Bounds on the charge gap of an acyclic C₁₂H₁₄ hydrocarbon in the Hubbard model

The molecule is C₁₂H₁₄, with the SMILES C=CC=CC(C=CC=C)=CC=C. Its 12 carbons, numbered in that order, have one π orbital each, and the 11 bonds are 1–2–…–9, 10–11–12 and 5–10. The Hamiltonian is H = −t Σ hᵢⱼ + U Σ nᵢ↑nᵢ↓, where hᵢⱼ = Σσ (c†ᵢσ cⱼσ + h.c.) hops along a bond. Here t = 1 and U = 2, so energies are in units of t.

E(N) is the lowest energy of this finite lattice model with N π electrons and any spin. We bound Δ = E(13) + E(11) − 2E(12), the model's ionization energy less its electron affinity.

Bounds are rounded outwards (lower ones down, upper ones up). Differences and percentages come from the printed numbers.

The Hückel levels are ±2.0928, ±1.6180, ±1.5137, ±1.1176, ±0.6180 and ±0.2825, so 12 free electrons close a shell below a gap of 0.5650. Atom by atom, the frontier orbitals are (0.34, 0.09, −0.31, −0.18, 0.26, −0.18, −0.31, 0.09, 0.34, 0.44, −0.13, −0.47) at −0.2825 and (0.34, −0.09, −0.31, 0.18, 0.26, 0.18, −0.31, −0.09, 0.34, −0.44, −0.13, 0.47) at 0.2825. The graph is bipartite, so particle–hole symmetry gives E(13) = E(11) + 2.

energy | N = 11 | N = 12 | N = 13 | second difference
free electrons | −14.2027 | −14.4852 | −14.2027 | 0.5650
least interaction energy | 0 | 0 | 2 | 2
best determinant found (upper bounds) | −9.291 | −8.635 | −7.291 | 0.688
Lanczos vector (upper bounds) | −10.121 | −9.531 | −8.121 | 0.820

The Lanczos vectors have spins 1/2, 0 and 1/2. To prove Δ > 0, lower bounds on E(11) and E(13) must add up to more than 2×(−9.531) = −19.062. For each N we minimize ⟨H⟩ over moments for which ⟨A†B⟩ is a positive semidefinite matrix and ⟨A†(Σnᵢ − N)⟩ = 0, averaging over the symmetry (1↔9, 2↔8, 3↔7, 4↔6), and verify the dual solution in interval arithmetic. For N = 11 and 13 every multiplet has a member with total Sᶻ = ½, so that is fixed too. Rung 0 draws A and B from 1, cᵢσ, nᵢ, nᵢ↑nᵢ↓, cᵢ↑cᵢ↓ and the spins Sᵢ, and each later rung adds a family, all together with adjoints, spin-rotated images and i ↔ j.

rung | added | most moments | seconds | E(11) ≥ | E(12) ≥ | E(13) ≥ | Δ ≥ | Δ ≤
0 | – | 506 | 0.8 | −14.203 | −14.486 | −12.203 | −7.344 | 10.730
1 | nᵢ↓cᵢ↑ on the 12 atoms | 726 | 1.6 | −10.724 | −10.066 | −8.724 | −0.386 | 1.890
2 | Sᶻᵢcⱼ↑ + S⁻ᵢcⱼ↓ on the 11 bonds | 1437 | 12 | −10.403 | −9.768 | −8.403 | 0.256 | 1.294
3 | Sᶻᵢcₖ↑ + S⁻ᵢcₖ↓ on the 11 pairs i, k two bonds apart | 2582 | 35 | −10.298 | −9.652 | −8.298 | 0.466 | 1.062
4 | c†ⱼ↓cᵢ↑cᵢ↓ on the 11 bonds | 4000 | 87 | −10.276 | −9.646 | −8.276 | 0.510 | 1.050

Rung 2 is the first to prove Δ > 0. By the last, 12 electrons are favoured over both 11 and 13 for every chemical potential between −9.531 + 10.276 = 0.745 and −8.276 + 9.531 = 1.255. The last brackets on the three energies are 0.155, 0.115 and 0.155 wide, which makes that on Δ 0.540 wide, or 66% of the trial states' |Δ|.

Rung 3 gives these bounds when it is told less about the sector.

rung 3 with | E(11) ≥ | E(12) ≥ | E(13) ≥ | Δ ≥ | Δ ≤
no condition on Sᶻ | −10.335 | −9.652 | −8.335 | 0.392 | 1.062
only ⟨Σnᵢ⟩ = N | −10.335 | −9.652 | −8.335 | 0.392 | 1.062

These are some of the last rung's uncertified moments, with the symmetry-averaged trial states' in brackets.

moment | N = 11 | N = 12 | N = 13
⟨n₁⟩ | 0.922 (0.925) | 1.000 (1.000) | 1.078 (1.075)
⟨n₂⟩ | 0.951 (0.961) | 1.000 (1.000) | 1.049 (1.039)
⟨n₃⟩ | 0.904 (0.897) | 1.000 (1.000) | 1.096 (1.103)
⟨n₄⟩ | 0.925 (0.935) | 1.000 (1.000) | 1.075 (1.065)
⟨n₅⟩ | 0.896 (0.881) | 1.000 (1.000) | 1.104 (1.119)
⟨n₁₀⟩ | 0.871 (0.861) | 1.000 (1.000) | 1.129 (1.139)
⟨n₁₁⟩ | 0.935 (0.935) | 1.000 (1.000) | 1.065 (1.065)
Σ⟨nᵢ↑nᵢ↓⟩ | 1.483 (1.601) | 1.882 (1.961) | 2.483 (2.601)

For other values of U rung 3 gives:

U | E(11) | E(12) | E(13) | Δ ≥ | trial Δ | Δ ≤
1 | [−11.993, −11.936] | [−11.787, −11.747] | [−10.993, −10.936] | 0.508 | 0.622 | 0.702
4 | [−8.049, −7.639] | [−6.727, −6.503] | [−4.049, −3.639] | 0.908 | 1.728 | 2.176
8 | [−5.876, −5.298] | [−3.907, −3.718] | [2.124, 2.702] | 3.684 | 4.840 | 5.218
16 | [−4.351, −3.769] | [−2.027, −1.938] | [11.649, 12.231] | 11.174 | 12.338 | 12.516